Model of an ion on its third red and first blue sidebands with a Kerr term: fifth level of a sector

A doublet (σz = ±1, σ₊ = σ₋† = |↑⟩⟨↓|) couples to an untruncated oscillator a. In units of a's quantum,
H = a†a + σz + 0.5a†²a² + 0.2(a³σ₊ + a†³σ₋) + 1.5(a†σ₊ + aσ₋).
Enclose the fifth-lowest eigenvalue E among the states that H connects to |0,↓⟩ (no quanta).

Bounds are rounded outwards (lower ones down, upper ones up). Gaps and percentage errors come from the printed numbers.

a³σ₊ annihilates |0,↓⟩, and a†σ₊ and a†³σ₋ alternately generate |0,↓⟩, |1,↑⟩, |4,↓⟩, |5,↑⟩, |8,↓⟩, …. In this chain d(n) = ⟨n|H|n⟩ and β(n) = ⟨n−1|H|n⟩², counting sites from 0.
|4j,↓⟩: d(2j) = 4j − 1 + 0.5(4j)(4j−1) = 8j² + 2j − 1, β(2j) = 0.04(4j)(4j−1)(4j−2).
|4j+1,↑⟩: d(2j+1) = (4j+1) + 1 + 0.5(4j+1)(4j) = 8j² + 6j + 2, β(2j+1) = 2.25(4j+1).
Thus d = −1, 2, 9, 16, 35, 46, 77, 92, … and β = 0, 2.25, 0.96, 11.25, 13.44, 20.25, 52.8, 29.25, ….

For any weight q > 0, a link can lower the energy by at most qψ(n)² + (β/q)ψ(n−1)², by a completed square. So H ≥ diag R, with R(n) = d(n) − q(n) − β(n+1)/q(n+1) and q(0) = 0. For the tail, q(2j) = 0.25(4j)(4j−1) and q(2j+1) = 4j+1 give
R(2j) = 8j² + 2j − 1 − 0.25(4j)(4j−1) − 2.25 = 4j² + 3j − 3.25,
R(2j+1) = 8j² + 6j + 2 − (4j+1) − 0.16(4j+2) = 8j² + 1.36j + 0.68.
Beyond site 7, R(n) ≥ R(8) = 72.75 ≥ x = 33.904, so there the pivots of H − x, eliminated inwards by p(n) = d(n) − x − β(n+1)/p(n+1), are at least q(n). From q(8) = 60, rounding down:
p(7): 58.096 − 134.4/60 → 55.856
p(6): 43.096 − 29.25/55.856 → 42.572
p(5): 12.096 − 52.8/42.572 → 10.855
p(4): 1.096 − 20.25/10.855 → −0.77
p(3): −17.904 + 13.44/0.77 → −0.45
p(2): −24.904 + 11.25/0.45 → 0.096
p(1): −31.904 − 0.96/0.096 → −41.904
p(0): −34.904 + 2.25/41.904 → −34.851
With four negative pivots, Sylvester's law of inertia allows at most four levels below x, so E ≥ 33.904.

Cutting the chain after site 7 can only raise each level (Ritz). At x = 33.906, rounding up:
p(7): 58.094 → 58.094
p(6): 43.094 − 29.25/58.094 → 42.591
p(5): 12.094 − 52.8/42.591 → 10.855
p(4): 1.094 − 20.25/10.855 → −0.771
p(3): −17.906 + 13.44/0.771 → −0.474
p(2): −24.906 + 11.25/0.474 → −1.171
p(1): −31.906 + 0.96/1.171 → −31.086
p(0): −34.906 + 2.25/31.086 → −34.833
Five are negative, so E < 33.906.

Likewise, with more digits and enough sites to converge, for levels 1 to 6:
level | uncoupled | lower | upper
1 | −1 | −1.6357 | −1.6356
2 | 2 | 2.4775 | 2.4776
3 | 9 | 7.7275 | 7.7276
4 | 16 | 16.7076 | 16.7077
5 | 35 | 33.9046 | 33.9047
6 | 46 | 46.1448 | 46.1449
Levels 1 and 2 stay at least 4.11 apart.

Levels 4 to 6 have the mean spacing D ≈ 14.7. Each row is a separate certificate, whose pivots keep more digits than the worked ones.
last site kept | lower (pivots) | upper (chain cut there) | gap/D | time
4 | 33.53 | 35.70 | 0.15 | 4 ms
5 | 33.85 | 34.07 | 0.015 | 4 ms
6 | 33.8972 | 33.9068 | 6.5e-4 | 5 ms
7 | 33.904618 | 33.904701 | 5.6e-6 | 4 ms
8 | 33.9046514 | 33.9046526 | 8.2e-8 | 4 ms
9 | 33.9046523669 | 33.9046523709 | 2.7e-10 | 4 ms

The uncertified eigenvector's largest weights are 81.8% on |8,↓⟩, 14.1% on |9,↑⟩ and 3.6% on |5,↑⟩, with ⟨a†a⟩ ≈ 8.05 and ⟨σz⟩ ≈ −0.646. Second-order perturbation theory about site 4 gives 35 + 13.44/19 − 20.25/11 ≈ 33.866, which is too low by 0.26% of D.